Eleven impenetrable particles of unequal masses

Point particles of masses 2, 6, 6, 6, 2, 6, 2, 6, 2, 6 and 3 keep that order in a hard box of length 1. H = −Σ(1/mᵢ)∂ᵢ², and ψ vanishes at every contact, so this is a billiard in an 11-simplex. Bound its ground energy E, in units of π².

Bounds are rounded outwards (lower ones down, upper ones up). Percentages come from the printed bounds.

Equal masses m are free fermions with E = 506/m, and adding mass lowers E, so 253/3 ≤ E ≤ 253.

Let s₀, …, s₁₁ be the gaps. Their product φ is positive, and its local energy Hφ/φ, whose minimum is a lower bound (Barta), is 1/(s₀s₁) + 1/(3s₁s₂) + 1/(3s₂s₃) + 1/(3s₃s₄) + 1/(s₄s₅) + 1/(3s₅s₆) + 1/(s₆s₇) + 1/(3s₇s₈) + 1/(s₈s₉) + 1/(3s₉s₁₀) + 2/(3s₁₀s₁₁). Apply AM–GM with the weights (8, 3, 4, 3, 7, 2, 7, 2, 7, 3, 7)/53. The resulting monomial is least at s = (8, 11, 7, 7, 10, 9, 9, 9, 9, 10, 10, 7)/106, so π²E ≥ 8×53³/(7²¹·8⁸·9³⁶·10³⁰·11¹¹·12⁴·14²¹·16⁸·18⁹·21⁷·24⁴)^(1/53), or E ≥ 93.50.

Dropping the kinetic energy of every (k + 1)-th particle turns it into a wall that may stand anywhere. A block between walls costs e/length², and by Hölder the blocks together cost at least (Σ∛e)³. Unequal blocks are triangles and tetrahedra, certified by finite elements. Their e and all cube roots are rounded down.

k | frozen particles | blocks' masses and e | cost
1 | 1, 3, 5, 7, 9, 11 | (6) 1/6; (6) 1/6; (6) 1/6; (6) 1/6; (6) 1/6 | (0.550 + 0.550 + 0.550 + 0.550 + 0.550)³ ≥ 20.79
1 | 2, 4, 6, 8, 10 | (2) 1/2; (6) 1/6; (2) 1/2; (2) 1/2; (2) 1/2; (3) 1/3 | (0.793 + 0.550 + 0.793 + 0.793 + 0.793 + 0.693)³ ≥ 86.05
2 | 1, 4, 7, 10 | (6, 6) 5/6; (2, 6) 1.555; (6, 2) 1.555; (3) 1/3 | (0.941 + 1.158 + 1.158 + 0.693)³ ≥ 61.62
2 | 2, 5, 8, 11 | (2) 1/2; (6, 6) 5/6; (6, 2) 1.555; (2, 6) 1.555 | (0.793 + 0.941 + 1.158 + 1.158)³ ≥ 66.43
2 | 3, 6, 9 | (2, 6) 1.555; (6, 2) 1.555; (2, 6) 1.555; (6, 3) 1.214 | (1.158 + 1.158 + 1.158 + 1.066)³ ≥ 93.57
3 | 1, 5, 9 | (6, 6, 6) 7/3; (6, 2, 6) 3.514; (6, 3) 1.214 | (1.326 + 1.520 + 1.066)³ ≥ 59.86
3 | 2, 6, 10 | (2) 1/2; (6, 6, 2) 3.665; (2, 6, 2) 5.418; (3) 1/3 | (0.793 + 1.541 + 1.756 + 0.693)³ ≥ 109.4
3 | 3, 7, 11 | (2, 6) 1.555; (6, 2, 6) 3.514; (6, 2, 6) 3.514 | (1.158 + 1.520 + 1.520)³ ≥ 73.98
3 | 4, 8 | (2, 6, 6) 3.665; (2, 6, 2) 5.418; (2, 6, 3) 4.622 | (1.541 + 1.756 + 1.665)³ ≥ 122.1

Each particle moves in k of its k + 1 rows, so E ≥ 20.79 + 86.05 ≥ 106.8, E ≥ (61.62 + 66.43 + 93.57)/2 ≥ 110.8 and E ≥ (59.86 + 109.4 + 73.98 + 122.1)/3 ≥ 121.7. From above, try Πsᵃ, with a power a for each gap.

gap | adjacent Σ1/m | a | Σ(1/m)/(2a − 1) | mean s
s₀ | 1/2 | 3/2 | 1/4 | 4/46.5 = 0.086
s₁ | 1/2 + 1/6 = 2/3 | 3/2 | 1/3 | 4/46.5 = 0.086
s₂ | 1/6 + 1/6 = 1/3 | 5/4 | 2/9 | 3.5/46.5 = 0.075
s₃ | 1/6 + 1/6 = 1/3 | 5/4 | 2/9 | 3.5/46.5 = 0.075
s₄ | 1/6 + 1/2 = 2/3 | 3/2 | 1/3 | 4/46.5 = 0.086
s₅ | 1/2 + 1/6 = 2/3 | 3/2 | 1/3 | 4/46.5 = 0.086
s₆ | 1/6 + 1/2 = 2/3 | 3/2 | 1/3 | 4/46.5 = 0.086
s₇ | 1/2 + 1/6 = 2/3 | 3/2 | 1/3 | 4/46.5 = 0.086
s₈ | 1/6 + 1/2 = 2/3 | 3/2 | 1/3 | 4/46.5 = 0.086
s₉ | 1/2 + 1/6 = 2/3 | 3/2 | 1/3 | 4/46.5 = 0.086
s₁₀ | 1/6 + 1/3 = 1/2 | 3/2 | 1/4 | 4/46.5 = 0.086
s₁₁ | 1/3 | 5/4 | 2/9 | 3.5/46.5 = 0.075

With Σ(2a + 1) = 46.5 and the fourth column's sum, Dirichlet's integral gives π²E ≤ 45.5×44.5×(7/2)/4. A polynomial factor improves on it:

degree | terms | E ≤ | excess over 122.1 | time
0 | 1 | 179.6 | 47% | 5 ms
1 | 12 | 177.9 | 46% | 6 ms
2 | 78 | 163.5 | 34% | 20 ms
3 | 364 | 159.8 | 31% | 0.2 s

So 122.1 ≤ E ≤ 159.8, where the lower bound is the cost of freezing particles 4 and 8, since each row is a bound by itself. The last trial state has the mean gaps (0.080, 0.088, 0.071, 0.072, 0.089, 0.090, 0.090, 0.090, 0.089, 0.089, 0.081, 0.071).